Free energy of the three-state Potts ferromagnet on the edge-decorated honeycomb lattice

The infinite edge-decorated honeycomb lattice has sites A to E in each cell (x,y). The bonds are A–B, A–C, A–E(0,−1), B–D(−1,0), C–D, D–E and their translates, where a bare letter means cell 0. Each site has one of the colours a, b, c, and δᵢⱼ is 1 for equal colours and 0 otherwise. The Boltzmann weight has a factor (5/2)^δᵢⱼ for each bond. Z sums these weights on a box of N sites with free boundaries. Bound p = lim (ln Z)/N, which is −βf per site.

Bounds are rounded outwards (lower ones down, upper ones up). Gaps and percentages come from the printed numbers.

The best product state found is uniform. By Gibbs–Bogoliubov, p is at least any state's entropy plus its mean log weight, here ln 3 + (2/5) ln(5/2), so p ≥ 1.4651.

Order the sites by y, then x, then letter, and write the weight as a product of one factor W per site, which depends on that site and on a few earlier ones, its shield. Summing over the last site turns its W into a number R(shield), and so on backwards, so each site multiplies Z by between min R and max R. Moving a positive factor from some sites in one W to their translates in another leaves p unchanged, and can make R more even. Each site is numbered 0, and its shield 1, 2, … is the first k of its list, but always includes those before the semicolon, with which it interacts.
A: E(0,−1); D(−1,0), E(1,−1), E(−1,0), E(2,−1), E(−2,0), E(3,−1)
B: A, D(−1,0);
C: A; E(1,−1), E(−1,0), E(2,−1), E(−2,0), E(3,−1), E(−3,0)
D: C; E(1,−1), E(−1,0), E(2,−1), E(−2,0), E(3,−1), E(−3,0)
E: D; E(−1,0), E(2,−1), E(1,−1), E(−2,0), E(3,−1), E(−3,0)
Shield states are listed up to permuting the colours.

With nothing moved, only the sites that interact with site 0 matter.
A: W = (5/2)^δ₀₁, and R = 5/2 + 2 = 9/2 always.
B: W = (5/2)^(δ₀₁ + δ₀₂), so R(aa) = 25/4 + 2 = 33/4, R(ab) = 2×5/2 + 1 = 6.
C: W = (5/2)^δ₀₁, and R = 5/2 + 2 = 9/2 always.
D: W = (5/2)^δ₀₁, and R = 5/2 + 2 = 9/2 always.
E: W = (5/2)^δ₀₁, and R = 5/2 + 2 = 9/2 always.
Hence 9/2 × 6 × 9/2 × 9/2 × 9/2 ≤ e^(5p) ≤ 9/2 × 33/4 × 9/2 × 9/2 × 9/2, and 1.561 ≤ p ≤ 1.626.

At k = 2, move factors from 1,2 of A to 2,0 of D; 1,2 of B to 0,2 of A and 1,2 of D to 0,2 of C.
A: W = (5/2)^δ₀₁ · (26/29)^δ₁₂ · (11/8)^δ₀₂, and R = 715/232 + 2×26/29 = 39/8 always.
B: W = (5/2)^(δ₀₁ + δ₀₂) · (8/11)^δ₁₂, and R = 50/11 + 2×8/11 = 6 always.
C: W = (5/2)^δ₀₁ · (28/27)^δ₀₂, so R(aa) = 70/27 + 2 = 124/27, R(ab) = 5/2 + 28/27 + 1 = 245/54.
D: W = (5/2)^δ₀₁ · (29/26)^δ₀₂ · (27/28)^δ₁₂, so R(aa) = 2.688874 + 2×0.964286 ≈ 4.6174, R(ab) = 2.5000 + 1.1154 + 1 = 4.6154.
E: W = (5/2)^δ₀₁, and R = 5/2 + 2 = 9/2 always.
Hence, rounding outwards, 39/8 × 6 × 245/54 × 4.6153 × 9/2 ≤ e^(5p) ≤ 39/8 × 6 × 124/27 × 4.6175 × 9/2, and 1.5843 ≤ p ≤ 1.5869.

At k = 3, move factors from 1,2 of A to 2,0 of D; 1,2 of B to 0,2 of A; 1,2 of C to 0,3 of A and 1,2 of D to 0,2 of C.
A: W = (5/2)^δ₀₁ · (26/29)^δ₁₂ · (11/8)^δ₀₂ · (80/79)^δ₀₃, so R(aaa) = 3.12091 + 2×0.89655 ≈ 4.9140, R(aab) = 3.081897 + 0.907900 + 0.896552 ≈ 4.8863, R(aba) = 2.5316 + 1.3750 + 1 = 4.9066, R(abb) = 2.5000 + 1.3924 + 1 = 4.8924, R(abc) = 2.5000 + 1.3750 + 1.0127 = 4.8877.
B: W = (5/2)^(δ₀₁ + δ₀₂) · (8/11)^δ₁₂, and R = 50/11 + 2×8/11 = 6 always.
C: W = (5/2)^δ₀₁ · (79/80)^δ₁₂ · (55/53)^δ₀₂, so R(aaa) = R(aab) = 2.5619 + 2×0.9875 = 4.5369, R(aba) = R(abb) = R(abc) = 2.5000 + 1.0377 + 1 = 4.5377.
D: W = (5/2)^δ₀₁ · (29/26)^δ₀₂ · (53/55)^δ₁₂, so R(aaa) = R(aab) = 2.6871 + 2×0.9636 = 4.6143, R(aba) = R(abb) = R(abc) = 2.5000 + 1.1154 + 1 = 4.6154.
E: W = (5/2)^δ₀₁, and R = 5/2 + 2 = 9/2 always.
Hence, rounding outwards, 4.8863 × 6 × 4.5369 × 4.6143 × 9/2 ≤ e^(5p) ≤ 4.9141 × 6 × 4.5378 × 4.6154 × 9/2, and 1.5847 ≤ p ≤ 1.5860.

Next, arbitrary moved factors are optimized for each side separately, the lower one by a local search. The upper bound is then the Markov entropy decomposition, which replaces the entropy per site by that of a site given its shield. Gaps are relative to Δ = p − 1.4651, the gain over uniformly random states, which is 0.120 at the midpoint of the best bounds.
k | shield states | p ≥ | p ≤ | gap/Δ | time
1 | 6 | 1.561 | 1.626 | 54% | 0.08 s
2 | 10 | 1.5843 | 1.5869 | 2.2% | 0.09 s
3 | 22 | 1.58507 | 1.58535 | 0.23% | 0.1 s
4 | 58 | 1.585161 | 1.585190 | 0.024% | 0.1 s
5 | 166 | 1.5851700 | 1.5851732 | 0.0027% | 0.2 s
6 | 490 | 1.58517106 | 1.58517138 | 0.00027% | 0.3 s
7 | 1,462 | 1.585171158 | 1.585171195 | 3.1×10⁻⁵% | 3 s

The Bethe approximation, 1.58517042, lies 0.00062% of Δ below the best lower bound. At k = 6, the upper bound is 1.626 with nothing moved, no better with one-site factors, 1.5852066 with pairs, 1.58517147 with triples and 1.58517138 with four-site factors, as with all factors.

The local distribution that attains the k = 7 upper bound has, uncertified, ⟨δᵢⱼ⟩ = 0.556, against 0.333 in the product state. With the weight (5/2)^(δᵢⱼ) changed to w^(δᵢⱼ), w = 1250/501 gives p ≤ 1.583839764 and w = 501/200 gives p ≤ 1.586503809. As p is convex in ln w, with slope (6/5)⟨δᵢⱼ⟩, chords to p ≥ 1.585171158 prove 0.55530 ≤ ⟨δᵢⱼ⟩ ≤ 0.55583, averaged over bonds. For the entropy s = p − (6/5)⟨δᵢⱼ⟩ ln(5/2) that means 0.97400 ≤ s ≤ 0.97460, out of ln 3 = 1.099.